Closing an energy window from both sides: 5 electrons in 7 orbitals of Ti(OH)(CH₃)⁺

Ti(OH)(CH₃)⁺, bent to 120°. Bond lengths in Å: Ti–C 2.07. We keep 5 electrons in 7 localized ROHF/def2-SVP orbitals of the doublet, and freeze the other 34. Filled in the mean field: 1 = p(O), 2 = σ(Ti–C). Half filled: 3 = dx²−y²(Ti). Empty: 4 = sd(Ti), 5 = d(Ti), 6 = d′(Ti), 7 = σ*(Ti–C).

H = Σ h_pq E_pq + ½ Σ (pq|rs)(E_pq E_rs − δ_qr E_ps), where E_pq = a_p†a_q + b_p†b_q, and a and b annihilate up and down electrons. Our bounds are for this finite model, defined by these rounded integrals, with h_pq = h_qp, (pq|rs) = (qp|rs) = (rs|pq) and all others zero. Repulsion integrals under 12 were replaced by their mean field. All energies are in millihartree.
h11 = −2093, h22 = −1987, h33 = −2031, h44 = −1698, h55 = −2017, h66 = −2024, h77 = −1709, h12 = 36, h13 = 4, h14 = −27, h17 = 2, h23 = 35, h24 = 69, h27 = −119, h36 = −2, h37 = 10, h46 = 23, h47 = 230, h56 = −25, h57 = −2, h67 = 22
(11|11) = 683, (11|22) = 207, (11|33) = 290, (11|44) = 271, (11|55) = 286, (11|66) = 316, (11|77) = 288, (22|22) = 536, (22|33) = 364, (22|44) = 298, (22|55) = 367, (22|66) = 359, (22|77) = 398, (33|33) = 683, (33|44) = 436, (33|55) = 629, (33|66) = 606, (33|77) = 473, (44|44) = 353, (44|55) = 428, (44|66) = 424, (44|77) = 359, (55|55) = 637, (55|66) = 582, (55|77) = 466, (66|66) = 625, (66|77) = 461, (77|77) = 437
(14|14) = 19, (17|17) = 30, (27|27) = 98, (34|34) = 21, (35|35) = 15, (36|36) = 23, (37|37) = 17, (45|45) = 20, (46|46) = 13, (47|47) = 39, (56|56) = 24, (57|57) = 15, (67|67) = 15
(11|13) = 19, (11|14) = −63, (11|17) = 84, (11|27) = 42, (11|47) = −43, (22|14) = 25, (22|17) = −27, (22|24) = −35, (22|27) = −72, (22|37) = −16, (22|47) = −33, (22|56) = 12, (33|12) = −17, (33|13) = −23, (33|14) = 40, (33|17) = −43, (33|23) = −35, (33|24) = −34, (33|27) = 108, (33|34) = −26, (33|46) = −23, (33|47) = −102, (33|67) = −13, (44|14) = 23, (44|17) = −23, (44|23) = −17, (44|24) = −19, (44|27) = 63, (44|34) = −16, (44|46) = −13, (44|47) = −60, (55|12) = −16, (55|13) = −20, (55|14) = 39, (55|17) = −43, (55|23) = −33, (55|24) = −32, (55|27) = 102, (55|34) = −24, (55|37) = −13, (55|46) = −22, (55|47) = −97, (55|67) = −12, (66|12) = −18, (66|13) = −17, (66|14) = 32, (66|17) = −36, (66|23) = −27, (66|24) = −37, (66|27) = 101, (66|34) = −16, (66|46) = −23, (66|47) = −101, (66|67) = −13, (77|14) = 23, (77|17) = −32, (77|23) = −18, (77|24) = −37, (77|27) = 35, (77|34) = −19, (77|37) = −12, (77|46) = −16, (77|47) = −71
(12|27) = −12, (14|17) = −20, (23|27) = −16, (24|47) = 13, (27|47) = −36

We want a narrow window on the energy E of the lowest doublet. Is the lower bound or the trial state more at fault? The variational 2-RDM (two-electron reduced density matrix) lower bound, or bootstrap, is a semidefinite program. Its unknowns are the one- and two-body moments (expectation values), and it minimizes ⟨H⟩ under conditions that the true state meets. The moments that it finds, the minimizer, need not be those of any state. They can be taken real, and averaged over spin rotations. For an open shell, averaging over rotations makes the program smaller but the bound weaker. We start with the sum rules ⟨N⟩ = 5, ⟨E_pq N⟩ = 5⟨E_pq⟩ and ⟨S²⟩ = ¾, and with ⟨O†O⟩ ≥ 0 for every O that removes two electrons (the P condition), adds two (Q) or moves one (G). At each step we try further conditions, going on to larger ones, up to a limit, if none gains much. We shortlist them by their results, and from that list keep the cheapest that gains at least half as much as the best. We then try some larger trial states, and take the smallest that would gain more than that condition did. As if full CI were out of reach, we allow at most 416 coefficients.

For orbital 1, say, α1 = a1†a1, β1 = b1†b1, α1′ = 1 − α1, n1 = E11, m1 = 2 − n1, q1 = n1 − 1, S1 is its spin, and z1, s1 and d1 project on zero, single and double occupation. A configuration lists the number of electrons in each orbital. The upper bound comes from a cheap configuration-interaction (CI) trial state, here CI in the configurations 2210000, 2010002, 0211001, 0210002, 0212000, 2020001 and 2200001, at −6848.311. Its main configurations, with their weights rounded down, are 2210000 98.6%, 2010002 1.0%, 2200001 0.07%, 0211001 0.04%, 0210002 0.03%, 2020001 0.03%. We start from the minimizer's likeliest configuration, and add others, now and later, in order of their gains in perturbation theory. Numbers are computed in floating point unless they are called proved. Proved bounds are rounded outwards. Unproved energies and gains can be off by 1 in their last digit, as we round them so that they add up. Working uses the printed numbers, an expectation value given without working uses the unrounded moments, and a 0 may be a small number rounded.

Step 1. P, Q and G give −6851.017, which leaves a gap of 2.706. We show a few of the moments, rounded, in units of 10⁻⁴. We mostly pick ones that differ a lot from the trial state's, or that a test below depends on.
moment | meaning | trial state | minimizer
n4 | electrons in sd(Ti) | 10 | 150
q3 | excess electrons in dx²−y²(Ti) | −5 | −135
s3 | dx²−y²(Ti) singly occupied | 9989 | 9857
m2n4 | holes in σ(Ti–C) times electrons in sd(Ti) | 0 | 201
n4n7 | electrons in sd(Ti) times electrons in σ*(Ti–C) | 5 | 199
E72 | an electron from σ(Ti–C) to σ*(Ti–C) | 0 | 465
E72² | a pair from σ(Ti–C) to σ*(Ti–C) | −2079 | −2365
Against the trial state, the minimizer changes the terms of H that move no electrons by +7.59. Among the others, it saves most on moving a pair from σ(Ti–C) to σ*(Ti–C) (−2.80), then an electron from σ(Ti–C) to σ*(Ti–C) (−1.64), then two electrons from p(O) to sd(Ti) and σ*(Ti–C) (−0.86).

Erdahl's T1 condition is ⟨O†O + OO†⟩ ≥ 0 for any sum O of products of three annihilators. The three-body terms cancel. T2 is like T1, but for products of a creator followed by two annihilators. The negative eigenvalues of the whole T1 matrix, over spin orbitals, add up to −533 in those units, with most weight on products of the orbitals 224 (15%), 124 (11%), 127 (10%) and 237 (9%). Those of T2 add up to −2461, led by 7†24 (14%), 2†17 (7%), 7†27 (6%) and 7†14 (4%).

To find the numbered tests, we scan thousands of simple inequalities at the minimizer, and pick a few that it breaks, favouring short ones with a large estimated gain.

(1) This tests the amplitude for moving a pair from σ(Ti–C) to σ*(Ti–C) with the T2 operators u = b7†a2a4, v = b7†a2a7 and w = b2†a4a7, writing (u,v) for ⟨u†v + vu†⟩.
(u,u) = ⟨α2α4β7′ + α2′α4′β7⟩ = ⟨½ n4 − ¼ m2n4 + ¼ m2n7 − ¼ n4n7 + ⅓ S2·S4 + ⅓ S2·S7 + ⅓ S4·S7⟩ = ½(150) − ¼(201) + ¼(616) − ¼(199) + ⅓(−16) + ⅓(−12) + ⅓(−7) ≈ 117
(v,v) = ⟨α2α7β7′ + α2′α7′β7⟩ = ⟨½ n7 − d7 + ⅔ S2·S7⟩ = ½(347) − 151 + ⅔(−12) = 14.5
(w,w) = ⟨β2′α4α7 + β2α4′α7′⟩ = ⟨1 − ½ m2 − ½ n4 − ½ n7 + ¼ m2n4 + ¼ m2n7 + ¼ n4n7 + ⅓ S2·S4 + ⅓ S2·S7 + ⅓ S4·S7⟩ = 10000 − ½(349) − ½(150) − ½(347) + ¼(201) + ¼(616) + ¼(199) + ⅓(−16) + ⅓(−12) + ⅓(−7) ≈ 9819
(u,v) = ⟨a7†a4 − a7†a4α2′ − a7†a4β7⟩ = ⟨½ E74 − ½ E74n7 − ⅙ E74m2 − ⅙ E72E24⟩ = ½(−47) − ½(−11) − ⅙(−17) − ⅙(−31) = −10
(u,w) = ⟨a7†b7†b2a2⟩ = ⟨½ E72²⟩ = ½(−2365) = −1182.5
(v,w) = ⟨−a4†b7†b2a2⟩ = ⟨−½ E42E72⟩ = −½(78) = −39
For O = 8u + 3v + w, (O,O) = 64(117) + 9(14.5) + 9819 + 48(−10) + 16(−1182.5) + 6(−39) = −2196.5, which is impossible. The trial state gives 469.

Braces limit O to some orbitals. Three sets in braces give the orbitals for each of O's three factors. We can ask that a few orbitals have a positive reduced density matrix, with only the electron numbers and spins that the other orbitals can complete. Its higher moments are new unknowns, shared with any other condition on those orbitals.
A condition's cost is its number of Lagrange multipliers: one for an equation or inequality, and r(r + 1)/2 for each spin block with r rows, which makes 3724 for P, Q and G. Its least eigenvalue is that of its matrix at the current minimizer, in the moments' units, with a row for each distinct product of operators. Its gain is the rise in the bound when we add it and solve again. A density matrix has a row for each allowed state. Higher moments are chosen to make the least eigenvalue as large as possible, even where kept conditions share them.
To search for good orbitals for a type of condition, we estimate the gains of many choices, solve with up to three of the most promising, and list the best. Other candidates may just take the orbitals of a numbered test. In all we solve with 9 conditions, and list 5.
condition | cost | least eigenvalue | gain
(1) with any coefficients | 6 | −30 | 0.144
density matrix of {2,4,7} | 104 | −4.9 | 0.471
T1 on {1,4}{1,2,7}{2,4,7} | 181 | −26 | 0.277
T2 on {2,4,7} | 423 | −51 | 0.379
T2 on {2,3,4,7}†{2,7}{2,4,7} | 606 | −70 | 0.566
We keep the density matrix of {2,4,7}, and the gap falls to 2.235.

We can also lower the upper bound. The trial state has 8 coefficients, one for each spin-adapted configuration, and we try some with more.
trial state | coefficients | fall in energy
the same CI with 2110001, 2111000, 1211000 and 2201000 added | 15 | 0.832
CI with a fixed number of electrons in each group of orbitals (2 in {1,4}, 2 in {2,7}, 1 in {3,6}, 0 in {5}) | 34 | −1.115
multireference CISD (up to two electrons moved from 2210000 or 2010002) | 221 | 1.085
CI with at most three singly occupied orbitals | 385 | 1.089
We move to the same CI with 2110001, 2111000, 1211000 and 2201000 added, at −6849.143, and the gap falls to 1.403.

Step 2.
moment | meaning | trial state | minimizer
q3 | excess electrons in dx²−y²(Ti) | −21 | −137
s3 | dx²−y²(Ti) singly occupied | 9972 | 9858
m1n4 | holes in p(O) times electrons in sd(Ti) | 24 | 94
S3·S7 | spin correlation of dx²−y²(Ti) and σ*(Ti–C) | 2 | 32
E72² | a pair from σ(Ti–C) to σ*(Ti–C) | −2218 | −2310

The negative eigenvalues of T1 add up to −426, led by 237 (16%), 147 (15%), 134 (12%) and 127 (7%). Those of T2 add up to −1827, led by 2†17 (6%), 2†14 (5%), 7†37 (5%) and 7†27 (4%).

(2) The spin of dx²−y²(Ti) can couple to σ*(Ti–C) only while that holds one electron, and S3·S7 is −¾ in a singlet and ¼ in a triplet. So S3·S7 ≤ ¼ s7.
⟨¼ s7 − S3·S7⟩ = ¼(49) − 32 = −19.75, which is impossible. The trial state gives 7.8.

(3) An odd number of electrons in p(O), sd(Ti) and σ*(Ti–C) leaves a net spin. With Y = m1 − n4 − n7 + 1 and T = S1 + S4 + S7, Y + 2Tz is odd, so its square is at least 1, and averaging over rotations gives 3Y² + 4T² ≥ 3.
⟨Y²⟩ = ⟨1 + 3 m1 − n4 − n7 + 2 z1 + 2 d4 + 2 d7 − 2 m1n4 − 2 m1n7 + 2 n4n7⟩ = 10000 + 3(56) − 95 − 338 + 2(24) + 2(25) + 2(145) − 2(94) − 2(85) + 2(61) = 9887
⟨T²⟩ = ⟨¾ s1 + ¾ s4 + ¾ s7 + 2 S1·S4 + 2 S1·S7 + 2 S4·S7⟩ = ¾(8) + ¾(46) + ¾(49) + 2(−2) + 2(−1) + 2(−6) ≈ 59
⟨3Y² + 4T² − 3⟩ = 3(9887) + 4(59) − 30000 = −103, which is impossible. The trial state gives 0.4.

We solve with 10 conditions, and list 7.
condition | cost | least eigenvalue | gain
(3) for every choice of orbitals | 35 | – | 0.018
T2 on {3,7} | 39 | −35 | 0.034
(2) for every choice of orbitals | 42 | – | 0.021
density matrix of {1,4,7} | 104 | −1.8 | 0.299
density matrices of {1,4,7} and {2,3,7} | 208 | −3.9 | 0.536
T1 on {1,7}{1,2,4}{2,3,4,7} | 480 | −29 | 0.364
T2 on {2,3,4,7}†{2,7}{2,4,7} | 606 | −32 | 0.125
We keep the density matrix of {1,4,7}, and the gap falls to 1.104.

trial state | coefficients | fall in energy
the same CI with 2200010 and 2120000 added | 17 | 0.089
the same CI with 2200010, 2120000, 2011001, 1210001, 2012000, 1110002, 0012002 and 2100002 added | 26 | 0.209
CISD (up to two electrons moved from 2210000) | 141 | 0.224
CISDT (up to three electrons moved from 2210000) | 345 | 0.251
The condition gained more, so the trial state stays.

Step 3.
moment | meaning | trial state | minimizer
q3 | excess electrons in dx²−y²(Ti) | −21 | −137
s3 | dx²−y²(Ti) singly occupied | 9972 | 9859
S2·S3 | spin correlation of σ(Ti–C) and dx²−y²(Ti) | −4 | −41
S3·S7 | spin correlation of dx²−y²(Ti) and σ*(Ti–C) | 2 | 35
E72² | a pair from σ(Ti–C) to σ*(Ti–C) | −2218 | −2305
Against the trial state, the minimizer changes the terms of H that move no electrons by +3.48. Among the others, it saves most on moving a pair from σ(Ti–C) to σ*(Ti–C) (−0.86), then an electron from σ(Ti–C) to σ*(Ti–C) (−0.41), then two electrons from σ(Ti–C) to dx²−y²(Ti) and σ*(Ti–C) (−0.38).

The negative eigenvalues of T1 add up to −341, led by 237 (21%), 134 (11%), 124 (7%) and 225 (6%). Those of T2 add up to −1410, led by 7†37 (7%), 2†23 (6%), 3†27 (6%) and 7†27 (5%).

(4) While σ*(Ti–C) holds one electron, the other orbitals have spin 0 or 1, to make ½ in all. Then S7·S = ½(S² + S7² − (S − S7)²) is ¾ or −¼. So S7·S ≤ ¾ s7.
⟨S7·S⟩ = ⟨¾ s7 + S1·S7 + S2·S7 + S3·S7 + S4·S7 + S5·S7 + S6·S7⟩ = ¾(52) + (−2) + (−12) + 35 + (−7) + 4 + 1 = 58
⟨¾ s7 − S7·S⟩ = ¾(52) − 58 = −19, which is impossible. The trial state gives 11.6. Mixing in 19/30.6 ≈ 62% of the trial state would repair it, so alone it can close at most that much of the gap.

(5) An odd number of electrons in dx²−y²(Ti) leaves a net spin. With Y = q3 and T = 2 S1 + 2 S2 + S3, Y + 2Tz is odd, so 3Y² + 4T² ≥ 3.
⟨Y²⟩ = ⟨1 − s3⟩ = 10000 − 9859 = 141
⟨T²⟩ = ⟨3 s1 + 3 s2 + ¾ s3 + 8 S1·S2 + 4 S1·S3 + 4 S2·S3⟩ = 3(12) + 3(37) + ¾(9859) + 8(−1) + 4(−14) + 4(−41) ≈ 7313
⟨3Y² + 4T² − 3⟩ = 3(141) + 4(7313) − 30000 = −325, which is impossible. The trial state gives 227. So alone it can close at most 325/552 ≈ 59% of the gap.

T2′ extends T2 by letting each of its two squares add its own single annihilators, on any of the same orbitals, to O.
We solve with 11 conditions, and list 8.
condition | cost | least eigenvalue | gain
(5) alone | 1 | – | 0.014
(4) alone | 1 | – | 0.020
(4) for every choice of orbitals | 7 | – | 0.030
T2′ on {3,7} | 81 | −39 | 0.047
(5) for every choice of orbitals | 105 | – | 0.014
density matrices of {1,4,7} and {2,3,7} | 208 | −4.3 | 0.237
density matrices of {1,3,7} and {2,3,7} | 208 | −4.4 | 0.259
T1 on {2,7}{2,3,4,7}{1,2,3,5,7} | 925 | −40 | 0.231
We keep the density matrices of {1,3,7} and {2,3,7}, and the gap falls to 0.845.

trial state | coefficients | fall in energy
CISD (up to two electrons moved from 2210000) | 141 | 0.224
multireference CISD (up to two electrons moved from 2210000 or 2010002) | 221 | 0.253
multireference CISD (up to two electrons moved from 2210000, 2010002 or 2200001) | 254 | 0.257
CISDT (up to three electrons moved from 2210000) | 345 | 0.251
The condition gained more, so the trial state stays.

Step 4. The unit is now 10⁻⁵.
moment | meaning | trial state | minimizer
q3 | excess electrons in dx²−y²(Ti) | −210 | −1124
s3 | dx²−y²(Ti) singly occupied | 99724 | 98730
S1·S6 | spin correlation of p(O) and d′(Ti) | 0 | 16
S6·S7 | spin correlation of d′(Ti) and σ*(Ti–C) | 0 | 18
E72² | a pair from σ(Ti–C) to σ*(Ti–C) | −22178 | −22789

The negative eigenvalues of T1 add up to −1782, led by 237 (13%), 124 (9%), 247 (9%) and 147 (7%). Those of T2 add up to −7349, led by 7†27 (6%), 1†27 (6%), 2†23 (5%) and 2†14 (5%).

(6) While d′(Ti) holds one electron, the other orbitals have spin 0 or 1, to make ½ in all. Then S6·S = ½(S² + S6² − (S − S6)²) is ¾ or −¼. So S6·S ≤ ¾ s6.
⟨S6·S⟩ = ⟨¾ s6 + S1·S6 + S2·S6 + S3·S6 + S4·S6 + S5·S6 + S6·S7⟩ = ¾(469) + 16 + 5 + 7 + 10 + 8 + 18 ≈ 416
⟨¾ s6 − S6·S⟩ = ¾(469) − 416 ≈ −64, which is impossible. The trial state gives 0.

We solve with 20 conditions, and list 9. From a long list like this one we also drop some at random, but never the best of all.
condition | cost | least eigenvalue | gain
(6) alone | 1 | – | 0.009
(6) for every choice of orbitals | 7 | – | 0.017
density matrices of {1,4,7} and {2,3,7} | 208 | 0.03 | 0.000
T1 on {1,2}{1,3,7}{2,4,7} | 396 | −47 | 0.083
T2 on {1,2,3} | 423 | −12 | 0.000
T1 on {1,3,4}{1,2,4,6,7}{2,3,4,6,7} | 2143 | −86 | 0.152
T2 on {2,3,4,7} | 2380 | −163 | 0.179
T1 on {1,2,3,4,6,7} | 2695 | −99 | 0.209
T2 on {1,2,3,4,7}†{1,2,7}{1,2,4,7} | 3315 | −198 | 0.221
The last addition has cut the gain of the density matrices of {1,4,7} and {2,3,7} from 0.237 to 0.000. We keep T1 on {1,3,4}{1,2,4,6,7}{2,3,4,6,7}, and the gap falls to 0.693.

trial state | coefficients | fall in energy
the same CI with 2200010 and 2120000 added | 17 | 0.089
the same CI with 2200010, 2120000, 2011001, 1210001, 2012000, 1110002, 0012002 and 2100002 added | 26 | 0.209
CI with at most one singly occupied orbital | 105 | −1.221
multireference CISD (up to two electrons moved from 2210000, 2010002 or 2200001) | 254 | 0.257
We move to the same CI with 2200010, 2120000, 2011001, 1210001, 2012000, 1110002, 0012002 and 2100002 added, at −6849.352, and the gap falls to 0.484.

Step 5.
moment | meaning | trial state | minimizer
q3 | excess electrons in dx²−y²(Ti) | −299 | −1030
s3 | dx²−y²(Ti) singly occupied | 99577 | 98838
S1·S5 | spin correlation of p(O) and d(Ti) | 0 | 15
S5·S6 | spin correlation of d(Ti) and d′(Ti) | 0 | 16
E72² | a pair from σ(Ti–C) to σ*(Ti–C) | −22249 | −22686
Against the trial state, the minimizer changes the terms of H that move no electrons by +1.94. Among the others, it saves most on moving a pair from σ(Ti–C) to σ*(Ti–C) (−0.43), then an electron from dx²−y²(Ti) to sd(Ti) (−0.28), then an electron from σ(Ti–C) to dx²−y²(Ti) (−0.22).

The negative eigenvalues of T1 add up to −522, led by 257 (13%), 237 (12%), 116 (9%) and 227 (8%). Those of T2 add up to −3917, led by 7†27 (8%), 1†27 (6%), 2†23 (5%) and 2†14 (4%).

(7) While d(Ti) holds one electron, the other orbitals have spin 0 or 1, to make ½ in all. Then S5·S = ½(S² + S5² − (S − S5)²) is ¾ or −¼. So S5·S ≤ ¾ s5.
⟨S5·S⟩ = ⟨¾ s5 + S1·S5 + S2·S5 + S3·S5 + S4·S5 + S5·S6 + S5·S7⟩ = ¾(263) + 15 + 9 + 4 + 6 + 16 + 10 ≈ 257
⟨¾ s5 − S5·S⟩ = ¾(263) − 257 ≈ −60, which is impossible. The trial state gives 0.

We solve with 9 conditions, and list 7.
condition | cost | least eigenvalue | gain
(7) alone | 1 | – | 0.011
(7) for every choice of orbitals | 7 | – | 0.024
density matrices of {1,2,3,7} and {2,3,4,7} | 1694 | −2.8 | 0.353
T1 on {1,2,4,7}{1,2,4,6,7}{2,3,4,6,7} | 2290 | −29 | 0.047
T2 on {2,3,4,7} | 2380 | −114 | 0.131
T2 on {1,2,3,4,7}†{1,2,7}{1,2,4,7} | 3315 | −123 | 0.123
T2 on {2,3,4,7}†{1,2,7}{1,2,3,4,7} | 4236 | −158 | 0.226
We keep the density matrices of {1,2,3,7} and {2,3,4,7}, and the gap falls to 0.131.

trial state | coefficients | fall in energy
the same CI with 2000012 and 1011002 added | 29 | 0.016
the same CI with 2000012, 1011002, 2010020, 2010200, 2010011, 1201001, 2101001 and 2001002 added | 38 | 0.029
CISD (up to two electrons moved from 2210000) | 141 | 0.015
CISDT (up to three electrons moved from 2210000) | 345 | 0.042
The condition gained more, so the trial state stays.

We stop here, as the gap is under 0.3.

These five additions cost 4253. Leaving out each addition in turn would lose 0.000, 0.011, 0.000, 0.035 and 0.353. So the density matrices of {1,3,7} and {2,3,7}, for one, could now be dropped. For comparison, with the last trial state, P, Q and G would leave 0.678 with all of T1 at a cost of 6958, or 0.066 with all of T2′ at a cost of 74781.

For the member of the multiplet with Sz = S, which S₊ annihilates, instead of the average over rotations, P, Q and G alone would cost 10675 and leave an energy gap of 1.113.

For the conditions that we kept, the Lagrange multipliers write H as a constant plus terms with nonnegative expectation values (a sum-of-squares certificate, too long to print). Rounding them and the trial state, checking in exact arithmetic and rounding the result outwards proves −6849.484 ≤ E ≤ −6849.352.
Evaluating the certificate in the trial state shows where the remaining gap is, rounded so as to add up: 0.016 in P, 0.022 in Q, 0.030 in G, 0.003 in the density matrix of {1,4,7}, 0.022 in T1 on {1,3,4}{1,2,4,6,7}{2,3,4,6,7} and 0.038 in the density matrices of {1,2,3,7} and {2,3,4,7}. The other conditions have under 0.001 each. Full CI, which is affordable here, gives −6849.401, so 0.049 of the gap is the trial state's own error.